Particular solutions in a notched hexagon

The vertices are A(0, 0), B(3, 0), C(8, 1), D(7, 2), E(1, 3) and F(2, 1), anticlockwise. Enclose the lowest eigenvalues of the continuum −∇² with hard walls.

Bounds are rounded outwards (lower ones down, upper ones up), and the relative error ε is rounded up.

In polar coordinates about a corner, with θ = 0 on the next side and continuous across the polygon, write [ν] = J_ν(1.53r) sin νθ. If ν is a multiple of 180°/angle, this vanishes on both adjacent sides. The sum u of the terms below solves −∇²u = 1.53²u exactly, and is fitted to be small on the walls. Every fit starts from an accurate finite-element estimate of the level.

corner | angle | terms | r, θ at (3.5, 1.5) | value there
A | 26.57° | −0.53[6.776] | 3.808, 23.2° | −0.028
B | 168.69° | 0.15[1.067] + 0.01[2.134] + 0.46[3.201] − 0.04[4.268] | 1.581, 60.3° | 0.059
C | 56.31° | 0.43[3.197] | 4.528, 38.7° | −0.031
D | 144.46° | 0.07[1.246] + 0.13[2.492] + 0.17[3.738] | 3.536, 17.6° | 0.063
E | 53.97° | 0.29[3.335] | 2.915, 32.5° | 0.116
F | 270° | 0.88[2/3] − 0.68[4/3] + 0.15[2] + 0.85[8/3] + 0.43[10/3] − 0.84[4] | 1.581, 171.9° | 0.819

side | u at its midpoint, corner by corner | proved bound on its size along the side
AB | 0.0006 − 0.0375 − 0.1024 + 0.1378 = −0.0015 | 0.023
BC | −0.104 + 0.049 − 0.065 + 0.107 = −0.013 | 0.023
CD | 0.0858 − 0.0331 + 0.0001 − 0.0504 = 0.0024 | 0.017
DE | 0.089 − 0.005 + 0.010 − 0.084 = 0.010 | 0.024
EF | 0.0259 + 0.0040 − 0.0295 = 0.0004 | 0.0096
FA | 0.1094 + 0.0265 − 0.0241 − 0.1076 = 0.0042 | 0.0054

On the disc of radius 1.05 about (3.5, 1.5), the angular mean of u is 0.998 J₀(1.53r), whose square integrates to 0.998²π×1.05²(J₀² + J₁²), with J₀ = 0.452 and J₁ = 0.571 at the rim. So ‖u‖ ≥ 1.35. Then ε = (wall maximum)√area/‖u‖ ≤ 0.024√13/1.35 ≤ 0.065, and Moler–Payne puts a level between 1.53²/(1 ± ε), in [2.19, 2.51]. It is λ₁, since finite elements prove λ₂ ≥ 3.90. Longer sums, with the wavenumber refitted, give:

terms | relative error ε | lower | upper | time
24 | 0.014 | 2.311 | 2.377 | 0.4 s
32 | 0.0025 | 2.338 | 2.350 | 0.5 s
40 | 0.00024 | 2.3433 | 2.3445 | 0.5 s
48 | 0.00020 | 2.34341 | 2.34436 | 0.6 s

With one corner left out and all 40 terms placed at the others, ε is 0.54 without F (ν = 2/3), 0.030 without B (ν = 1.067), 0.0035 without D (ν = 1.246), 0.00033 without E (ν = 3.335), 0.00030 without C (ν = 3.197) and 0.00024 without A (ν = 6.776).

Higher levels are enclosed in the same way, and numbered by finite-element bounds on their neighbours.

level | the one before ≤ | the next ≥ | ε, 48 terms | enclosure
2 | 2.35 | 5.70 | 0.00039 | 3.9352 to 3.9384
3 | 3.94 | 6.78 | 0.00051 | 5.7696 to 5.7756
4 | 5.78 | 7.90 | 0.00047 | 6.8703 to 6.8769